Ground-state bootstrap of four planar rotors with dipole-like coupling

The angles φⱼ have period 2π, and nⱼ = −i ∂/∂φⱼ has no cut-off. H = n₁² + n₂² + n₃² + n₄² + V, with
  V = −4.5 cos(φ₁ + φ₃) − 1.5 cos(φ₁ − φ₃) − 4.5 cos(φ₂ + φ₃) − 4.5 cos(φ₂ + φ₄) − 1.5 cos(φ₂ − φ₄) − 1.5 cos(φ₂ − φ₃).
Bound the ground energy E₀ on both sides.

Bounds are rounded outwards (lower ones down, upper ones up). Gaps and growth factors come from the printed numbers.

The ground state is invariant under (φ₁, φ₂, φ₃, φ₄) → (−φ₁, −φ₂, −φ₃, −φ₄), (φ₁, φ₂, φ₃, φ₄) → (φ₁ + π, φ₂ + π, φ₃ + π, φ₄ + π) and (φ₁, φ₂, φ₃, φ₄) → (φ₄, φ₃, φ₂, φ₁). For an angle θ, write i[H, θ] = 2κm with [θ, m] = i, and V′ = i[m, V]. The stationarity of m sin tθ is the recursion 2κt⟨m cos tθ m⟩ = ⟨V′ sin tθ⟩ − ½κt³⟨cos tθ⟩. For instance, at t = 1:
  θ = φ₁ + φ₃: κ = 2, m = 0.5n₁ + 0.5n₃, V′ = 4.5 sin(φ₁ + φ₃) + 2.25 sin(φ₂ + φ₃) − 0.75 sin(φ₂ − φ₃)
    ⟨m cos θ m⟩ = (18 + 3⟨cos(φ₁ + φ₂)⟩ − 8⟨cos(φ₁ + φ₃)⟩ + 9⟨cos(φ₁ − φ₂)⟩ − 18⟨cos(2φ₁ + 2φ₃)⟩ − 9⟨cos(φ₁ + φ₂ + 2φ₃)⟩ − 3⟨cos(φ₁ − φ₂ + 2φ₃)⟩)/32
  θ = φ₁ − φ₃: κ = 2, m = 0.5n₁ − 0.5n₃, V′ = 1.5 sin(φ₁ − φ₃) − 2.25 sin(φ₂ + φ₃) + 0.75 sin(φ₂ − φ₃)
    ⟨m cos θ m⟩ = (6 + 9⟨cos(φ₁ + φ₂)⟩ − 8⟨cos(φ₁ − φ₃)⟩ + 3⟨cos(φ₁ − φ₂)⟩ − 6⟨cos(2φ₁ − 2φ₃)⟩ − 3⟨cos(φ₁ + φ₂ − 2φ₃)⟩ − 9⟨cos(φ₁ − φ₂ − 2φ₃)⟩)/32
  θ = φ₂ + φ₃: κ = 2, m = 0.5n₂ + 0.5n₃, V′ = 2.25 sin(φ₁ + φ₃) − 0.75 sin(φ₁ − φ₃) + 4.5 sin(φ₂ + φ₃) + 2.25 sin(φ₂ + φ₄) + 0.75 sin(φ₂ − φ₄)
    ⟨m cos θ m⟩ = (18 + 3⟨cos(φ₁ + φ₂)⟩ + 9⟨cos(φ₁ − φ₂)⟩ − 8⟨cos(φ₂ + φ₃)⟩ + 3⟨cos(φ₃ + φ₄)⟩ + 9⟨cos(φ₃ − φ₄)⟩ − 9⟨cos(φ₁ + φ₂ + 2φ₃)⟩ − 3⟨cos(φ₁ − φ₂ − 2φ₃)⟩ − 18⟨cos(2φ₂ + 2φ₃)⟩ − 9⟨cos(2φ₂ + φ₃ + φ₄)⟩ − 3⟨cos(2φ₂ + φ₃ − φ₄)⟩)/32

For a real periodic F, H is the local energy ε = (H exp F)/exp F plus a positive form in the operators ∂ⱼ − ∂ⱼF. Take
  F = 0.9 cos(φ₁ + φ₃) + 0.6 cos(φ₁ − φ₃) + 0.6 cos(φ₂ + φ₃) + 0.9 cos(φ₂ + φ₄) + 0.6 cos(φ₂ − φ₄) + 0.2 cos(φ₂ − φ₃)
  ∂₁F = −0.9 sin(φ₁ + φ₃) − 0.6 sin(φ₁ − φ₃)
  ∂₂F = −0.6 sin(φ₂ + φ₃) − 0.9 sin(φ₂ + φ₄) − 0.6 sin(φ₂ − φ₄) − 0.2 sin(φ₂ − φ₃)
  ∂₃F = −0.9 sin(φ₁ + φ₃) + 0.6 sin(φ₁ − φ₃) − 0.6 sin(φ₂ + φ₃) + 0.2 sin(φ₂ − φ₃)
  ∂₄F = −0.9 sin(φ₂ + φ₄) + 0.6 sin(φ₂ − φ₄)
  ε = −2.74 − 0.54 cos(φ₁ + φ₂) − 2.7 cos(φ₁ + φ₃) − 0.3 cos(φ₁ − φ₃) − 0.66 cos(φ₁ − φ₂) − 3.3 cos(φ₂ + φ₃) − 2.7 cos(φ₂ + φ₄) − 0.3 cos(φ₂ − φ₄) − 1.1 cos(φ₂ − φ₃) − 0.54 cos(φ₃ + φ₄) − 0.66 cos(φ₃ − φ₄) + 0.81 cos(2φ₁ + 2φ₃) + 0.36 cos(2φ₁ − 2φ₃) + 0.54 cos(φ₁ + φ₂ + 2φ₃) + 0.12 cos(φ₁ + φ₂ − 2φ₃) + 0.18 cos(φ₁ − φ₂ + 2φ₃) + 0.36 cos(φ₁ − φ₂ − 2φ₃) + 0.36 cos(2φ₂ + 2φ₃) + 0.54 cos(2φ₂ + φ₃ + φ₄) + 0.36 cos(2φ₂ + φ₃ − φ₄) + 0.81 cos(2φ₂ + 2φ₄) + 0.36 cos(2φ₂ − 2φ₄) + 0.18 cos(2φ₂ − φ₃ + φ₄) + 0.12 cos(2φ₂ − φ₃ − φ₄) + 0.04 cos(2φ₂ − 2φ₃)
A sum of squares proves ε ≥ −11.6, so E₀ ≥ −11.6.

At level L, an operator O combines products of up to L of V's exponentials, and of up to L − 1 with one nⱼ. Every state has ⟨O†O⟩ ≥ 0, and the ground state is stationary and has ⟨O†[H, O]⟩ ≥ 0 too. The least and greatest ⟨H⟩ that they allow bound E₀, by exactly checked semidefinite duals. The gap is from the lower bound to the best trial energy, relative to the zero-point energy, E₀ − min V ≈ 7.67.

L | operators | lower, from ⟨O†O⟩ alone | lower | upper | gap | seconds
1 | 17 | −11.12 | −10.96 | none | 0.083 | 0.1
2 | 125 | −10.368 | −10.343 | −6.50 | 0.0022 | 46

Trial states give E₀ ≤ −10.15 (a product state) and E₀ ≤ −10.326 (all |nⱼ| ≤ 6). With constraints left out at level 2:

restriction | lower | distance from the best trial energy grows by
only multiples of one term's angle | −10.354 | ×1.6
no new operator uses φ₁ + φ₃ or φ₂ + φ₄ | −10.396 | ×4.1
no new operator uses φ₂ + φ₃ | −10.353 | ×1.6

The constraints bound other means too. The last two columns are uncertified.

mean of | certified at level 2, with ⟨H⟩ ≤ the trial energy | an optimum of ⟨O†O⟩ ≥ 0 at level 1 | product state
cos(φ₁ − φ₃) | [0.686, 0.698] | 0.71 | 0.75
cos(φ₁ + φ₃) | [0.7809, 0.7860] | 0.79 | 0.75

Second-order perturbation theory gives −16.88, which is provably too low. The harmonic approximation min V + ½Σω, with min V ≈ −18 and ω ≈ 2.88, 3.19, 4.66, 5.64, gives −9.815, which is provably too high.